Temple's bound for He₃H₅¹⁰⁺ as a centred pentagonal bipyramid

Nucleus 1 (charge 2) is at (0,0,0); nuclei 2–6 (charge 1) are at height z = 0, 2.5 from the z axis, at azimuths 0°, 72°, …, 288°; nucleus 7 (charge 2) is at (0,0,1.5); nucleus 8 (charge 2) is at (0,0,−1.5). They are held fixed. An electron in ℝ³, at distances r₁, …, r₈ from them, has H = −½Δ − 2/r₁ − 1/r₂ − … − 1/r₆ − 2/r₇ − 2/r₈ in atomic units. We enclose its ground energy E from a trial function's mean ⟨H⟩ and variance σ².

Bounds are rounded outwards (lower ones down, upper ones up), and gaps come from the printed numbers. Each basis's ⟨H⟩ and Eckart's numerator are rounded up, and ρ and Eckart's denominator down.

The point group D₅h makes the sites within {2–6} and {7,8} equivalent. The distances, which the sums use unrounded, are
site | to 1 | to 2 | to 3 | to 4 | to 5 | to 6 | to 7 | to 8 | others' charge/distance, summed | ⟨H⟩ in its 1s orbital
1 | 0 | 2.5 | 2.5 | 2.5 | 2.5 | 2.5 | 1.5 | 1.5 | 4.67 | −6.64
2 | 2.5 | 0 | 2.94 | 4.76 | 4.76 | 2.94 | 2.92 | 2.92 | 3.27 | −3.73
7 | 1.5 | 2.92 | 2.92 | 2.92 | 2.92 | 2.92 | 0 | 3 | 3.71 | −5.70

The ground state has no node, so the group leaves it unchanged, and all trial functions below are invariant too. If ρ is at most the next level of that symmetry, then ⟨(H−E)(H−ρ)⟩ ≥ 0, so E ≥ ⟨H⟩ − σ²/(ρ − ⟨H⟩) once ⟨H⟩ < ρ. Birman–Schwinger with N Sturmian shells on each of the 8 sites and a bounded tail certifies these floors under the first three such levels:
N | lowest | second | third | time
2 | −12.6 | −12.5 | −9.39 | 50 ms
4 | −7.80 | −7.30 | −4.99 | 50 ms
6 | −6.97 | −5.84 | −4.31 | 60 ms
8 | −6.83 | −5.45 | −4.18 | 0.1 s
12 | −6.77 | −5.30 | −4.14 | 0.4 s
20 | −6.750 | −5.246 | −4.121 | 9.1 s
So take ρ = −5.25.

As a first trial function u, add up
3e^(−0.4r₁²) + 10e^(−2r₁²) + 7e^(−12r₁²);
3e^(−2rᵢ²) + 2e^(−12rᵢ²) for i = 7,8.
With T = −½Δ and V = T − H, normalized u has ⟨T⟩ = 1.71, ⟨V⟩ = 8.39, ‖Tu‖² = 11.80, 2⟨Tu,Vu⟩ = 47.66 and ⟨V²⟩ = 84.07. So ⟨H⟩ is in [−6.68, −6.67] and σ² = ‖Hu‖² − ⟨H⟩² ≈ 11.80 − 47.66 + 84.07 − 44.62, from unrounded integrals, is at most 3.59, which gives E ≥ −6.68 − 3.59/1.42 ≥ −9.21.

Now give each site Gaussians with exponents 0.1×2.5ʲ, j = 0–31 for s, 1–10 for p, 1–6 for d and 2–4 for f, and keep their combinations of that symmetry; the interval integrals take 32 s. Temple uses the Ritz vector, and Lehmann's bound is Temple's maximized over the basis, which grows in j or in angular momentum, whichever gives the smaller σ². The split is the percentage of σ² within 0.06 of a site, from 0.06 to 0.6, and beyond 0.6 (uncertified).
basis | size | ⟨H⟩ | σ² ≤ | split | Temple | Lehmann | its gap/(−E)
s, j≤3 | 12 | −6.553 | 4.63 | 40/52/8 | −10.11 | −9.17 | 39%
s, j≤6 | 21 | −6.724 | 3.14 | 85/13/2 | −8.86 | −8.22 | 22%
s, j≤10 | 33 | −6.729 | 0.704 | 86/7/7 | −7.21 | −7.15 | 6.2%
s, j≤15 | 48 | −6.7297 | 0.161 | 40/28/32 | −6.839 | −6.825 | 1.4%
sp, j≤15 | 68 | −6.7414 | 0.0859 | 72/10/18 | −6.799 | −6.796 | 0.81%
sp, j≤20 | 83 | −6.7414 | 0.0316 | 25/26/49 | −6.763 | −6.760 | 0.28%
spd, j≤20 | 107 | −6.74342 | 0.00721 | 88/6/6 | −6.7483 | −6.7480 | 0.068%
spd, j≤25 | 122 | −6.743429 | 0.00151 | 44/26/30 | −6.74445 | −6.74427 | 0.012%
spd, j≤31 | 140 | −6.743429 | 0.000914 | 7/44/49 | −6.74405 | −6.74388 | 0.0067%
spdf, j≤31 | 149 | −6.743446 | 0.000357 | 15/38/47 | −6.74369 | −6.74363 | 0.0027%
In the last row Temple's bound is 0.000357/1.49 ≈ 0.00024 under ⟨H⟩, and beats the Sturmian floor −6.750.

Raising the top exponent from 9.1×10⁶ to 8.9×10⁸ divides σ² by 4.8 and lifts Temple's bound by 0.0039, while the unrounded ⟨H⟩ moves by less than 10⁻⁹. A missing cusp costs variance in proportion to (charge × ψ)² at the site. The best ψ has |ψ| = 1.5 at {1}, |ψ| = 0.0088 at {2–6} and |ψ| = 0.44 at {7,8}, which, counting every site, predicts shares of 85%, <1% and 15%; within 0.06 of the sites, the row spd, j≤20 has 85%, <1% and 15%.

Leaving out some of the 149 functions moves the two unrounded bounds as follows:
left out | ⟨H⟩ rises by | Lehmann falls by
j>10 | 2.4×10⁻⁵ | 0.35
exponents up to 0.25 | 1.4×10⁻⁶ | 1.7×10⁻⁵
p | 0.0019 | 0.013
d | 0.0018 | 0.010
f | 1.8×10⁻⁵ | 0.00025
those on {1} | 0.27 | 0.067
those on {2–6} | 9.3×10⁻⁵ | 0.00039
those on {7,8} | 0.044 | 0.021

The second level's floor from N = 4, −7.30, is under E itself and can't serve as ρ. With ρ = −5.84 from N = 6, Temple's last gap would be 0.00040 in place of 0.00024. Ignoring symmetry, ρ couldn't exceed the first excited level, about −5.766 (uncertified), which would widen the gap at least 1.5-fold. Lehmann's method with two levels under ρ = −4.13 gives E ≥ −6.74355. Its floor for the second level of this symmetry, with the second Ritz value, puts that level in [−5.23084, −5.23072], which is [1.51260, 1.51283] above E. By Eckart's inequality, at most (⟨H⟩ − E)/(ρ − E) ≤ 0.00011/1.49 ≤ 7.4×10⁻⁵ of the last Ritz vector's squared norm lies outside the true state. Altogether −6.74355 ≤ E ≤ −6.743446.